Which solvable potential comes closest to a string-breaking potential for bottom–charm mesons?

In the continuum in three dimensions, H = −0.4∇² + V(r), in GeV and GeV⁻¹, for a reduced mass of 1.25, with V(r) = −0.5/r + 4(1 − e^(−0.05r)). With n radial nodes, bound the levels (n = 1, ℓ = 2), (n = 2, ℓ = 1), (n = 3, ℓ = 0) and (n = 2, ℓ = 3) by pointwise comparison with solvable potentials. Errors, in brackets, are relative to the binding energy below V(∞) = 4.

Bounds are rounded outwards (lower ones down, upper ones up). Errors and the gap come from the printed numbers.

Let U be V plus the centrifugal term. If U − W ≥ c everywhere, min–max puts each level above c plus W's level, and U − W ≤ c puts it below. Each c is proved in interval arithmetic, for rounded parameters. Only some of the forms tried are listed. On each side the last is the best, leaving aside any that barely improves on a simpler one. Errors are measured from the middle of the node count's interval.

For n = 1, ℓ = 2, U = −0.5/r + 4(1 − e^(−0.05r)) + 2.4/r², and a validated node count gives 1.16828 < E < 1.16829.
- The Coulomb form, W = 0.4[s(s − 1)/r² − b/r], has the level 0.4[−b²/(2n + 2s)²]. With s = 3 and b = 7.91: W = 2.4/r² − 3.164/r and U − W ≥ 1.391, tightest at r ≈ 4.0. Adding 0.4[−(7.91/8)²] ≈ −0.3911 gives E ≥ 0.99 (6.3%).
- The Pöschl–Teller form, W = 0.4[α²s(s − 1)/sinh²(αr) − α²b(b + 1) sech²(αr)], has the level 0.4[−α²(b − s − 2n)²] if b > s + 2n. With α = 0.16, s = 2.62 and b = 11.4: W = 0.043462656/sinh²(0.16r) − 1.4475264 sech²(0.16r) and U − W ≥ 1.62926, tightest at r ≈ 2.0. Adding 0.4[−(0.16·6.78)²] ≈ −0.47072 gives E ≥ 1.1585 (0.35%).
- From below, the search found no gain from moving s away from 3 in the Coulomb form.
- The oscillator form, W = 0.4[s(s − 1)/r² + b²r²], has the level 0.4[b(4n + 2s + 1)]. With s = 3 and b = 0.204: W = 2.4/r² + 0.0166464r² and U − W ≤ 0.3696, tightest at r ≈ 5.2. Adding 0.4[0.204·11] ≈ 0.8976 gives E ≤ 1.268 (3.5%).
- Pöschl–Teller, with α = 0.075, s = 3 and b = 40: W = 0.0135/sinh²(0.075r) − 3.69 sech²(0.075r) and U − W ≤ 4.0055, tightest at r ≈ 5.1 and ∞. Adding 0.4[−(0.075·35)²] ≈ −2.7563 gives E ≤ 1.250 (2.9%).
- The trigonometric Rosen–Morse form, W = 0.4[s(s − 1)α²/sin²(αr) − bα cot(αr)], has the level 0.4[−b²/(2n + 2s)² + α²(n + s)²] inside a wall at π/α. With α = 0.23, s = 3.82 and b = 7.2: W = 0.227943984/sin²(0.23r) − 0.6624 cot(0.23r) and U − W ≤ 0.9119, tightest at r ≈ 2.1 and 6.2. Adding 0.4[1.1086² − (7.2/9.64)²] ≈ 0.2685 gives E ≤ 1.181 (0.45%).
- From above, the search found no gain from moving s away from 3 in the oscillator form.
The gap is 0.79%. This is how far the two best curves lie from U:
r | 1.5 | 2.4 | 5.4 | 6.7 | 8.1
probability inside r | 2% | 16% | 51% | 84% | 98%
Pöschl–Teller, below | 0.0201 | 0.0041 | 0.0029 | 0.0057 | 0.0377
trigonometric Rosen–Morse, above | 0.0392 | 0.0046 | 0.0042 | 0.0028 | 0.0528

For n = 2, ℓ = 1, U = −0.5/r + 4(1 − e^(−0.05r)) + 0.8/r², and a validated node count gives 1.2753 < E < 1.2754.
- Coulomb, with s = 2 and b = 7.93: W = 0.8/r² − 3.172/r and U − W ≥ 1.393, tightest at r ≈ 4.1. Adding 0.4[−(7.93/8)²] ≈ −0.39303 gives E ≥ 0.99 (10%).
- Pöschl–Teller, with α = 0.16, s = 1.57 and b = 12.1: W = 0.009163776/sinh²(0.16r) − 1.6231424 sech²(0.16r) and U − W ≥ 1.6856, tightest at r ≈ 1.4 and 6.9. Adding 0.4[−(0.16·6.53)²] ≈ −0.43664 gives E ≥ 1.248 (1.0%).
- Oscillator, with s = 2 and b = 0.184: W = 0.8/r² + 0.0135424r² and U − W ≤ 0.466, tightest at r ≈ 6.0. Adding 0.4[0.184·13] ≈ 0.957 gives E ≤ 1.43 (5.7%).
- Pöschl–Teller, with α = 0.07, s = 2 and b = 42.5: W = 0.00392/sinh²(0.07r) − 3.62355 sech²(0.07r) and U − W ≤ 4.009, tightest at r ≈ 5.7 and ∞. Adding 0.4[−(0.07·36.5)²] ≈ −2.611 gives E ≤ 1.40 (4.6%).
- Trigonometric Rosen–Morse, with α = 0.24, s = 2.79 and b = 6.12: W = 0.115064064/sin²(0.24r) − 0.58752 cot(0.24r) and U − W ≤ 0.9456, tightest at r ≈ 1.4 and 6.9. Adding 0.4[1.1496² − (6.12/9.58)²] ≈ 0.3654 gives E ≤ 1.311 (1.3%).

For n = 3, ℓ = 0, U = −0.5/r + 4(1 − e^(−0.05r)), and a validated node count gives 1.3709 < E < 1.3710.
- Coulomb, with s = 1 and b = 7.96: W = −3.184/r and U − W ≥ 1.395, tightest at r ≈ 4.1. Adding 0.4[−(7.96/8)²] ≈ −0.396 gives E ≥ 0.99 (14%).
- Pöschl–Teller, with α = 0.22, s = 0.64 and b = 9.88: W = −0.004460544/sinh²(0.22r) − 2.081091584 sech²(0.22r) and U − W ≥ 1.459, tightest at r ≈ 0.36 and 6.8. Adding 0.4[−(0.22·3.24)²] ≈ −0.203 gives E ≥ 1.25 (4.6%).
- Oscillator, with s = 1 and b = 0.171: W = 0.0116964r² and U − W ≤ 0.54, tightest at r ≈ 6.6. Adding 0.4[0.171·15] ≈ 1.026 gives E ≤ 1.57 (7.6%).
- Pöschl–Teller, with α = 0.067, s = 1 and b = 44.1: W = −3.571286796 sech²(0.067r) and U − W ≤ 4.006, tightest at r ≈ 6.2 and ∞. Adding 0.4[−(0.067·37.1)²] ≈ −2.471 gives E ≤ 1.54 (6.4%).
- Trigonometric Rosen–Morse, with α = 0.25, s = 1.8 and b = 4.8: W = 0.036/sin²(0.25r) − 0.48 cot(0.25r) and U − W ≤ 0.9949, tightest at r ≈ 0.89 and 7.7. Adding 0.4[1.2² − (4.8/9.6)²] ≈ 0.4760 gives E ≤ 1.471 (3.8%).

For n = 2, ℓ = 3, U = −0.5/r + 4(1 − e^(−0.05r)) + 4.8/r², and a validated node count gives 1.5743 < E < 1.5744.
- Coulomb, with s = 4 and b = 12.9: W = 4.8/r² − 5.16/r and U − W ≥ 1.808, tightest at r ≈ 5.5. Adding 0.4[−(12.9/12)²] ≈ −0.462 gives E ≥ 1.34 (9.7%).
- Pöschl–Teller, with α = 0.11, s = 3.44 and b = 18.9: W = 0.040625024/sinh²(0.11r) − 1.8203724 sech²(0.11r) and U − W ≥ 2.1992, tightest at r ≈ 2.9 and 9.0. Adding 0.4[−(0.11·11.46)²] ≈ −0.6356 gives E ≥ 1.563 (0.47%).
- Oscillator, with s = 4 and b = 0.158: W = 4.8/r² + 0.0099856r² and U − W ≤ 0.623, tightest at r ≈ 7.4. Adding 0.4[0.158·17] ≈ 1.074 gives E ≤ 1.70 (5.2%).
- Pöschl–Teller, with α = 0.063, s = 4 and b = 46.4: W = 0.0190512/sinh²(0.063r) − 3.491703936 sech²(0.063r) and U − W ≤ 4.0079, tightest at r ≈ 7.0 and ∞. Adding 0.4[−(0.063·38.4)²] ≈ −2.3410 gives E ≤ 1.667 (3.8%).
- Trigonometric Rosen–Morse, with α = 0.16, s = 5.49 and b = 12.7: W = 0.252417024/sin²(0.16r) − 0.8128 cot(0.16r) and U − W ≤ 1.3034, tightest at r ≈ 2.8 and 8.9. Adding 0.4[1.1984² − (12.7/14.98)²] ≈ 0.2870 gives E ≤ 1.591 (0.69%).

By these comparisons, the step from (n = 1, ℓ = 2) up to (n = 2, ℓ = 1) is between 0.067 and 0.153, which proves their order.